Which solvable potential comes closest to a donor with a Gaussian central cell?

In the continuum in three dimensions, H = −½∇² + V(r) in atomic units, with V(r) = −1/r − 8e^(−4r²). With n radial nodes, bound the levels (n = 0, ℓ = 1), (n = 1, ℓ = 0), (n = 1, ℓ = 1) and (n = 2, ℓ = 0) by pointwise comparison with solvable potentials. Errors, in brackets, are relative to the binding energy.

Bounds are rounded outwards (lower ones down, upper ones up). Errors and the gap come from the printed numbers.

Let U be V plus the centrifugal term. If U − W ≥ c everywhere, min–max puts each level above c plus W's level, and U − W ≤ c puts it below. Each c is proved in interval arithmetic, for rounded parameters. Only some of the forms tried are listed. On each side the last is the best, leaving aside any that barely improves on a simpler one. Errors are measured from the middle of the node count's interval.

For n = 0, ℓ = 1, U = −1/r − 8e^(−4r²) + 1/r², and a validated node count gives −0.13129 < E < −0.13128.
- The Kratzer form, W = ½[s(s − 1)/r² − b/r], has the level ½[−b²/(2n + 2s)²]. With s = 0.96 and b = 0.825: W = −0.0192/r² − 0.4125/r and U − W ≥ −0.0851, tightest at r ≈ 0.55 and 3.5. Adding ½[−(0.825/1.92)²] ≈ −0.0923 gives E ≥ −0.178 (36%).
- The oscillator form, W = ½[s(s − 1)/r² + b²r²], has the level ½[b(4n + 2s + 1)]. With s = 2 and b = 0.0628: W = 1/r² + 0.00197192r² and U − W ≤ −0.2369, tightest at r ≈ 6.3. Adding ½[0.0628·5] ≈ 0.1570 gives E ≤ −0.079 (40%).
- Coulomb, with s = 2 and b = 2: W = 1/r² − 1/r and U − W ≤ 0, tightest at r = ∞. Adding ½[−(2/4)²] ≈ −0.12500 gives E ≤ −0.1250 (4.8%).
- From above, the search found no gain from moving s away from 2 in the Coulomb and oscillator forms.
The gap is 40%. This is how far the two best curves lie from U:
r | 1.2 | 2.5 | 4.3 | 6.8 | 10
probability inside r | 2% | 15% | 49% | 85% | 98%
Kratzer, below | 0.2781 | 0.0132 | 0.0036 | 0.0207 | 0.0365
Coulomb, above | 0.0252 | 1×10⁻¹⁰ | under 10⁻¹² | under 10⁻¹² | under 10⁻¹²

For n = 1, ℓ = 0, U = −1/r − 8e^(−4r²), and a validated node count gives −0.2000 < E < −0.1999.
- The Eckart form, W = ½[s(s − 1)α²/sinh²(αr) − bα coth(αr)], has the level ½[−b²/(2n + 2s)² − α²(n + s)²] if b > 2α(n + s)². With α = 0.76, s = 1 and b = 7.12: W = −2.7056 coth(0.76r) and U − W ≥ 2.426, tightest at r ≈ 0.43 and 2.7. Adding ½[−(7.12/4)² − 1.52²] ≈ −2.7394 gives E ≥ −0.314 (57%).
- Coulomb, with s = 1 and b = 2: W = −1/r and U − W ≤ 0, tightest at r = ∞. Adding ½[−(2/4)²] ≈ −0.1250 gives E ≤ −0.125 (37%).

For n = 1, ℓ = 1, U = −1/r − 8e^(−4r²) + 1/r², and a validated node count gives −0.05774 < E < −0.05773.
- Kratzer, with s = 1.25 and b = 1.56: W = 0.15625/r² − 0.78/r and U − W ≥ −0.01524, tightest at r ≈ 0.52 and 7.7. Adding ½[−(1.56/4.5)²] ≈ −0.06009 gives E ≥ −0.0754 (31%).
- Oscillator, with s = 2 and b = 0.0109: W = 1/r² + 0.000059405r² and U − W ≤ −0.07374, tightest at r ≈ 20. Adding ½[0.0109·9] ≈ 0.04905 gives E ≤ −0.0246 (57%).
- Coulomb, with s = 2 and b = 2: W = 1/r² − 1/r and U − W ≤ 0, tightest at r = ∞. Adding ½[−(2/6)²] ≈ −0.05556 gives E ≤ −0.0555 (3.9%).

For n = 2, ℓ = 0, U = −1/r − 8e^(−4r²), and a validated node count gives −0.07464 < E < −0.07463.
- Eckart, with α = 0.28, s = 1 and b = 5.94: W = −0.8316 coth(0.28r) and U − W ≥ 0.72228, tightest at r ≈ 0.38 and 6.8. Adding ½[−(5.94/6)² − 0.84²] ≈ −0.84285 gives E ≥ −0.1206 (62%).
- Coulomb, with s = 1 and b = 2: W = −1/r and U − W ≤ 0, tightest at r = ∞. Adding ½[−(2/6)²] ≈ −0.05556 gives E ≤ −0.0555 (26%).

By these comparisons, the step from (n = 1, ℓ = 0) up to (n = 0, ℓ = 1) is between −0.06 and 0.19, which leaves their order open.